Weighted Anderson clusters for a spin-(½, ½, 1) Heisenberg strip with three sites, one square and two pentagons per cell

Each cell n ∈ ℤ has spins aₙ, bₙ and cₙ of lengths ½, ½ and 1 (ħ = 1), and

H = Σₙ [−aₙ·cₙ − aₙ·aₙ₊₁ + 0.5 aₙ·bₙ₊₁ − bₙ·cₙ₊₁ − cₙ·aₙ₊₂].

Bound the ground-state energy per cell, e, by sharing each coupling among its copies in a finite cluster, equally and then optimally.

Gaps come from the printed, rounded bounds.

If the translates of K add up to H, then e is at least K's lowest level. All bounds are verified and rounded outwards. On the consecutive sites a₁, b₁, c₁, a₂, b₂, c₂, a₃ (written a₁…a₃), equal shares give

K = −(1/2) (a₁·c₁ + a₂·c₂ + a₁·a₂ + a₂·a₃) + (1/2) a₁·b₂ − b₁·c₂ − c₁·a₃.

The sectors of K begin at −1.581 for total spin ½ (19 multiplets), −1.711 for 3/2 (24), −1.844 for 5/2 (16), −1.977 for 7/2 (6) and −1.625 for 9/2 (1). So e ≥ −1.977.

The lowest multiplet has ⟨a₁·c₁⟩ = 0.44 and ⟨a₂·c₂⟩ = 0.50; ⟨a₁·a₂⟩ = 0.214 and ⟨a₂·a₃⟩ = 0.250. To first order, moving part of a negative coupling to a copy with a lower mean raises the level. Optimizing and rounding gives

K = −0.75 a₁·c₁ − 0.25 a₂·c₂ − 1.25 a₁·a₂ + 0.25 a₂·a₃ + 0.5 a₁·b₂ − b₁·c₂ − c₁·a₃.

The sectors of K begin at −1.785 for total spin ½, −1.843 for 3/2, −1.901 for 5/2, −1.95602 for 7/2 and −1.625 for 9/2. So e ≥ −1.957.

Matrix-product states of bond dimension χ give e ≤ −1.62499 (χ = 2), −1.629 (χ = 8), −1.631 (χ = 16), −1.635 (χ = 32) and −1.636 (χ = 48). For 7 of the 14 clusters tried, picked by their results, the table has the lower bound with equal shares, that level's total spin, and the bound with optimized shares. A gap is the distance to −1.636 as a fraction of |e| ≈ 1.636.

cluster | spins | states | equal shares | total spin | gap | optimized | gap | time
b₁…b₃ | 7 | 288 | −1.950 | degenerate | 19% | −1.950 | 19% | 0.01 s
a₁…b₃ | 8 | 576 | −1.942 | 3 | 19% | −1.939 | 19% | 0.05 s
a₁…c₃ | 9 | 1728 | −1.783 | 5 | 9.0% | −1.690 | 3.3% | 0.2 s
b₁…a₄ | 9 | 1728 | −1.973 | 5 | 21% | −1.945 | 19% | 0.1 s
c₁…b₄ | 9 | 1728 | −1.933 | 4 | 18% | −1.925 | 18% | 0.08 s
c₁…c₄ | 10 | 5184 | −1.775 | 5 | 8.5% | −1.688 | 3.2% | 0.8 s
a₁…b₄ | 11 | 6912 | −1.824 | 5 | 11% | −1.688 | 3.2% | 6 s

So −1.688 ≤ e ≤ −1.636. The lower bound comes from the row a₁…b₄, whose shares are listed below. On a₁…c₃ optimizing gains 0.093. With the rest kept equal, reweighting aₙ·cₙ, aₙ·aₙ₊₁ and bₙ·cₙ₊₁ alone recovers 3% of the unrounded gain; aₙ·bₙ₊₁ alone, 18% (separate gains need not add up).

On a₁…b₄, the rounded shares below, listed from left to right, prove e ≥ −1.688. At the optimum, some state of the lowest level gives all copies of a term one mean. The means are uncertified.

term | copies' means at equal shares | new shares | common mean at the optimum | trial state
aₙ·cₙ | 0.50, 0.49, 0.49 | −0.41, 0, −0.59 | 0.367 | 0.463
aₙ·aₙ₊₁ | 0.25, 0.24, 0.25 | −0.52, −0.48, 0 | 0.215 | 0.241
aₙ·bₙ₊₁ | 0.24, −0.42, −0.37 | 0.4, 0.04, 0.06 | −0.351 | 0.091
bₙ·cₙ₊₁ | 0.50, 0.50 | 0, −1 | 0.454 | 0.484
cₙ·aₙ₊₂ | 0.50, 0.50 | −1, 0 | 0.477 | 0.495

Periodic rings have the uncertified energies per cell −1.6250 for 3 cells (above [−1.688, −1.636]) and −1.6250 for 4 (above).

With coupling J on aₙ·cₙ, aₙ·aₙ₊₁, bₙ·cₙ₊₁ and cₙ·aₙ₊₂, the cluster a₁…a₃ has these rounded best shares. The upper bounds use χ ≤ 16.

J | equal-share bound | shares of aₙ·cₙ | aₙ·aₙ₊₁ | e ≥ | e ≤
−0.25 | −0.743 | −0.25, 0 | −0.35, 0.1 | −0.705 | −0.539
−0.5 | −1.141 | −0.5, 0 | −0.75, 0.25 | −1.106 | −0.862
−1.5 | −2.834 | −1, −0.5 | −2, 0.5 | −2.819 | −2.49999
−2 | −3.698 | −1.5, −0.5 | −2.75, 0.75 | −3.686 | −3.37499